Lower bounds from smaller clusters, for a biexciton with hole mass 2 and electron mass 1

Four point charges move in continuous three-dimensional space, with H = Σ pᵢ²/2mᵢ + Σᵢ<ⱼ qᵢqⱼ/rᵢⱼ and ħ = 1. Particles 1 to 4 have charges +1, +1, −1, −1 and masses 2, 2, 1, 1. E is the bottom of the spectrum, at zero total momentum, with identical particles symmetric in space. Labels such as 13 name groups of particles. Bound E by splitting H.

Bounds are rounded outwards (lower ones down, upper ones up). Gaps, and percentages of them, come from the printed numbers.

If H is split into pieces, E is at least the sum of their ground energies. An attraction −g/r with kinetic energy νk²/2, where the momentum k is conjugate to the separation, has the ground energy −g²/(2ν). An isolated pair has ν = 1/mᵢ + 1/mⱼ:
attracting pairs | g | ν | energy alone
13, 14, 23, 24 | 1 | 1.5 | −1/3

Drop the repulsions (12, 34) and divide each particle's kinetic energy equally among its attractions. Rounded down, the pairs get ν₁₃ = ν₁₄ = ν₂₃ = ν₂₄ = 0.75, so E ≥ −½[4 × 1/0.75] ≥ −2.6667. Tuning the shares was found to gain under 1%.

At zero total momentum p₁ can be eliminated, and any combination Σcₙpₙ with cⱼ − cᵢ = 1 (and c₁ = 0) is conjugate to the separation of i and j. A semidefinite program picks
k₁₃ = 0.482p₂ + p₃ + 0.318p₄, ν₁₃ = 1.073
k₁₄ = 0.482p₂ + 0.318p₃ + p₄, ν₁₄ = 1.073
k₂₃ = −0.482p₂ + 0.518p₃ − 0.165p₄, ν₂₃ = 1.073
k₂₄ = −0.482p₂ − 0.165p₃ + 0.518p₄, ν₂₄ = 1.073
To three decimals, Σνk² is 0.997p₂² + 1.499p₃² + 1.499p₄² + 0.998p₂·p₃ + 0.998p₂·p₄ + 0.998p₃·p₄, and twice the kinetic energy is p₂² + 1.5p₃² + 1.5p₄² + p₂·p₃ + p₂·p₄ + p₃·p₄. Unrounded, the latter minus the former is positive semidefinite. So E ≥ −½[4 × 1/1.073] ≥ −1.8640.

A triple can also keep part of a repulsion. Each takes a positive part of the kinetic form, which fixes its three ν (rounded here, with their shares of the isolated values; the rest of each is spent in triples that lack that pair). Its energy is at least inf (hφ)/φ for its Hamiltonian h and any φ > 0 (Barta). Here log φ is a polynomial of 255 terms in compactified distances, and Bernstein expansions verify the infimum. With optimized shares:
134 (and likewise 234): potential −0.45/r₁₃ − 0.45/r₁₄ + 0.5/r₃₄, with ν₁₃ = 0.5958 (40%), ν₁₄ = 0.5958 (40%), ν₃₄ = 0.0938 (4.7%). Its pair 13 alone would have −0.1699, and the triple is above −0.17545.
123 (and likewise 124): potential −0.55/r₁₃ − 0.55/r₂₃ + 0.5/r₁₂, with ν₁₃ = 0.8559 (57%), ν₂₃ = 0.8559 (57%), ν₁₂ = 0.0598 (6.0%). Its pair 13 alone would have −0.1767, and the triple is above −0.21565.
So E ≥ −2 × 0.17545 − 2 × 0.21565 ≥ −0.7822.

Alternatively, keep all six forces. At each distance R of its nuclei, a hydrogen molecule's electrons lie above the clamped curve W(R), which includes 1/R and is bounded below separately. Let −ε(s) be the resulting lower bound on the nuclear motion sk²/2 + W, so that ε(0) = 1.1746. Let 3 and 4 play the molecule's electrons, with an inverse mass of at least a = 1, and keep only the relative motion of 1 and 2, whose inverse masses, rounded down, add up to ν = 1. Scaling gives s = ν/a ≥ 1, and E ≥ −ε/a = −1.0118/1 ≥ −1.0118. Better, give a share θ of the whole potential to this molecule, with a = 0.985, and the rest to a second, of opposite charges, in which 1 and 2 play the electrons, with inverse mass b = 0.47. What is left lets the nuclei vibrate with s = (1 − 2b)/a ≥ 0.06 and (2 − 2a)/b ≥ 0.063. So E ≥ −1.1066θ²/a − 1.1050(1 − θ)²/b, whose maximum, near θ = 0.677, is at least −0.7602. The value ε = 1.0118 isn't set by the well, but is all that is proved about W beyond R = 170.

From above, 200 correlated Gaussians give E ≤ −0.6914, in ball arithmetic. Relative to that energy:
pieces | E ≥ | gap | seconds
pairs, equal shares | −2.6667 | 286% | –
pairs, mixed momenta | −1.8640 | 170% | 0.01
triples | −0.7822 | 13% | 47
one hydrogen molecule | −1.0118 | 46% | –
two hydrogen molecules | −0.7602 | 10% | –
Thus −0.7602 ≤ E ≤ −0.6914, from the row for two hydrogen molecules. Triples close 92% of the gap that pairs leave.

The rest is uncertified. The triples' own trial energies add up to −0.7787, so up to about 3.9% of their gap comes from bounding them, and the rest from the splitting. With the repulsions dropped, the best triples would give about −1.80. In the Gaussian state the repulsion is 0.310 (12) and 0.298 (34), or 52% of the pairs' gap of 1.1726. Each triple's mean in that state exceeds its bound. The last column is the loss, relative to |E|, of the best splitting without that triple and its copies.
triple | mean | excess, over all copies | loss without it
134 (×2) | −0.14998 | 0.05094 | 55%
123 (×2) | −0.19574 | 0.03982 | 69%

The relaxations' optimal ⟨1/r⟩, beside the Gaussian state's:
pairs | coupling | pairs' optimum | triples' optimum | Gaussians
12 | +1 | dropped | 0.31 | 0.310
13, 14, 23, 24 | −1 | 0.932 | 0.53 | 0.498
34 | +1 | dropped | 0.26 | 0.298